A one-dimensional complex ABC with contact forces

The real line holds one particle A of mass 3 and charge −1, one particle B of mass 1 and charge −1 and one particle C of mass 1 and charge 2. H = Σpᵢ²/2mᵢ + Σgᵢⱼδ(xᵢ − xⱼ) over three pairs (ħ = 1), with the charges' products g(AB) = 1, g(AC) = −2 and g(BC) = −2. Is ABC stable, and where is the bottom E of its spectrum?

Decimal bounds, including those on the margin of stability, are rounded outwards (lower ones down, upper ones up). Percentages come from the printed bounds.

A pair of reduced mass μ has the cusp exp(−κ|x|), with κ = −μg: κ(AB) = −1 × 3/4 = −3/4, κ(AC) = 2 × 3/4 = 3/2 and κ(BC) = 2 × 1/2 = 1. So AC is bound at −½ × 3/2 × 2 = −3/2 and BC is bound at −½ × 1 × 2 = −1.

Hall–Post: the internal kinetic energy is the sum of the pairs' relative ones with weights (mᵢ + mⱼ)/5, and each weight divides that pair's energy. Dropping the AB repulsion leaves E ≥ −(3/2)/(4/5) − 1/(2/5) = −35/8 = −4.3750.

Barta: E is at least the least Hψ/ψ of any positive ψ. The product ψ of the three cusps cancels every δ, and decays in each gap at the rate a = Σκ of the pairs spanning it. With vᵢ = −∂ᵢ ln ψ/mᵢ, the three orderings up to reflection have
ordering | a | v | Hψ/ψ = −Σ½mv² | probability
ABC | 3/4, 5/2 | −1/4, −7/4, 5/2 | −3/32 − 49/32 − 25/8 = −19/4 | 1/14
ACB | 3/4, 1/4 | −1/4, 1/2, 1/4 | −3/32 − 1/8 − 1/32 = −1/4 | 5/7
BAC | 1/4, 5/2 | −1/4, −3/4, 5/2 | −1/32 − 27/32 − 25/8 = −4 | 3/14
The least value, in ABC, proves E ≥ −19/4 = −4.7500. The probabilities go as 1/Πa, and averaging gives E ≤ −11/8 = −1.3750.

The v need not be a gradient. Squaring ∂ᵢ + mᵢvᵢ proves E ≥ −max Σ½mv² whenever the separation speeds of two neighbours, before and after their exchange, add up to at least −2g: −2 for AB, 4 for AC and 4 for BC. The optimum rounds to this, with v reversed and negated in mirror images.
ordering | v | Σ½mv²
ABC | −0.03, −1.5, 1.6 | 2.40635
ACB | −0.77, 0.7, 1.6 | 2.41435
BAC | −0.08, −0.61, 1.92 | 2.40455
In BAC, for instance, BA has −0.53 − 1.47 = −2 with ABC and AC has 2.53 + 1.47 = 4 with BCA. Hence E ≥ −2.41435.

For an upper bound, let the rate in a gap depend freely on the two groups that it separates: a = 1.4 for A–BC, 0.81 for B–AC and 2.2 for C–AB.
ordering | probability, rounded to sum to 1 | v | Σ½mv² | contacts Σga
ABC | 0.1837 | −7/15, −0.8, 2.2 | 3.067 | 1.4 − 4.4 = −3
ACB | 0.4989 | −7/15, 0.59, 0.81 | 0.8288 | −2.8 − 1.62 = −4.42
BAC | 0.3174 | −0.81, −139/300, 2.2 | 3.070 | 0.81 − 4.4 = −3.59
The unrounded entries give E ≤ −1.9443, and sums of 3, 8 and 24 such functions give −2.0077, −2.0509 and −2.0590 (0.67 s).

Against E ≤ −2.0590, relative gaps are 112% for Hall–Post, 131% for Barta and 17% for the unrounded v, whose bound is −2.4082 (9 ms). Dropping the AB repulsion lowers that to −2.783. Uncertified, the optimum's multipliers (and the trial state) give probability 0.312 (0.443) to ACB, 0.375 (0.353) to BAC and 0.313 (0.204) to ABC, while ⟨δ⟩ is 0.06 (0.44) for AB, 1.44 (1.42) for AC and 1.00 (0.86) for BC.

Thresholds are −3/2 for B + AC, −1 for A + BC and 0 for C + AB. So ABC is stable, by at least 0.5590 and at most 0.9082, against B + AC.